First stop band for sound in a laminate of four layers

Longitudinal waves cross an infinite laminate of period 1, obeying −(p u′)′ = λ w u with λ = (2πν)². Its layers have thicknesses d = 0.1, 0.1, 0.1 and 0.7, moduli p = 1, 2, 10 and 50, and densities w = 1, 2, 1.5 and 3. Bound the frequencies ν₁ and ν₂ at the edges of the first gap.

Bounds are rounded outwards (lower ones down, upper ones up). Percentages come from the printed numbers, and those after “at least” are rounded down.

The edges are the two lowest antiperiodic eigenvalues λⱼ = 1/xⱼ, and by Hadamard's theorem the period's transfer matrix has (2 + tr T)/4 = Π(1 − λxⱼ). A layer with r = d/p, m = wd and φ² = λrm multiplies (u, pu′) by [[cos φ, r sin φ/φ], [−λm sin φ/φ, cos φ]]. The running product T is a power series with exact rational coefficients, shown here cut short and rounded:

through layer | r | m | T₁₁ | T₁₂ | T₂₁ | T₂₂
1 | 0.1 | 0.1 | 1 − 0.005λ + 4.1667×10⁻⁶λ² | 0.1 − 0.00016667λ | −0.1λ + 0.00016667λ² | 1 − 0.005λ + 4.1667×10⁻⁶λ²
2 | 0.05 | 0.2 | 1 − 0.015λ + 0.00005λ² | 0.15 − 0.001λ | −0.3λ + 0.002λ² | 1 − 0.03λ + 0.0001λ²
3 | 0.01 | 0.15 | 1 − 0.01875λ + 8.2094×10⁻⁵λ² | 0.16 − 0.001415λ | −0.45λ + 0.0045125λ² | 1 − 0.05325λ + 0.00027822λ²
4 | 0.014 | 2.1 | 1 − 0.03975λ + 0.00048778λ² | 0.174 − 0.0045811λ | −2.55λ + 0.0607925λ² | 1 − 0.40395λ + 0.0057149λ²

The full, unrounded product has
(2 + tr T)/4 ≈ 1 − 0.110925 λ + 0.00155067 λ² − 8.56205×10⁻⁶ λ³ + 2.53832×10⁻⁸ λ⁴ − 4.69938×10⁻¹¹ λ⁵ + …

The xⱼ are the Green's operator's eigenvalues, all positive, and Newton's identities give its traces sₙ = Σ xⱼⁿ:
s₁ = Σr Σm/4 = 0.174×2.55/4 = 0.110925
s₂ ≈ 0.110925 s₁ − 0.00155067 × 2 ≈ 0.00920302
s₃ ≈ 0.110925 s₂ − 0.00155067 s₁ + 8.56205×10⁻⁶ × 3 ≈ 0.000874523
s₄ ≈ 0.110925 s₃ − 0.00155067 s₂ + 8.56205×10⁻⁶ s₁ − 2.53832×10⁻⁸ × 4 ≈ 8.35838×10⁻⁵
s₅ ≈ 0.110925 s₄ − 0.00155067 s₃ + 8.56205×10⁻⁶ s₂ − 2.53832×10⁻⁸ s₁ + 4.69938×10⁻¹¹ × 5 ≈ 7.99165×10⁻⁶

Since x₁ ≤ s₁, ν₁ ≥ 0.477 (Lyapunov, Krein). The ratio sₙ/sₙ₋₁ bounds x₁ from below, being a weighted mean of the xⱼ. Likewise the roots of (s₃ − xs₂)(s₅ − xs₄) = (s₄ − xs₃)² are Ritz values, and bound x₁ and x₂ from below. From these s₂ to s₅, x² − 0.10182x + 0.00059332 ≈ 0, so x₁ ≥ 0.095614 and x₂ ≥ 0.00620. Each leaves less of s₅ for the other: x₁⁵ + x₂⁵ ≤ s₅, with x₂ ≤ x₁, gives x₁ ≤ 0.095616 and x₂ ≤ 0.0140. The exact traces confirm all four. Without rounding, in terms of ν = 1/(2π√x), and ending at other traces, against a true gap of about 1.3715 (uncertified, from the roots of 2 + tr T):

last trace | ν₁ | ν₂ | share of the gap proved
1 | ≥ 0.477 | ≥ 0.675 | none
2 | [0.513, 0.553] | ≥ 0.725 | 12.5%
3 | [0.5146, 0.5163] | ≥ 0.997 | 35.0%
4 | [0.514701, 0.514747] | [1.27, 2.60] | 55.1%
5 | [0.5147028, 0.5147037] | [1.54, 2.03] | 74.8%
6 | [0.5147029, 0.5147030] | [1.70, 1.93] | 86.4%
7 | [0.5147029, 0.5147030] | [1.804, 1.900] | 94.0%
8 | [0.5147029, 0.5147030] | [1.851, 1.891] | 97.4%
9 | [0.5147029, 0.5147030] | [1.872, 1.888] | 99.0%

Nine traces take 27 ms and forbid 0.5147030 < ν < 1.872, a band 114% as wide as its central frequency. By their upper bounds, the two edges supply at least 86% and 6.4% of s₁, and 99% and 0.041% of s₃. The travel time is Σ√(rm) ≈ 0.100 + 0.100 + 0.0387 + 0.171, so Bragg's condition gives ν ≈ 1.22, inside the gap.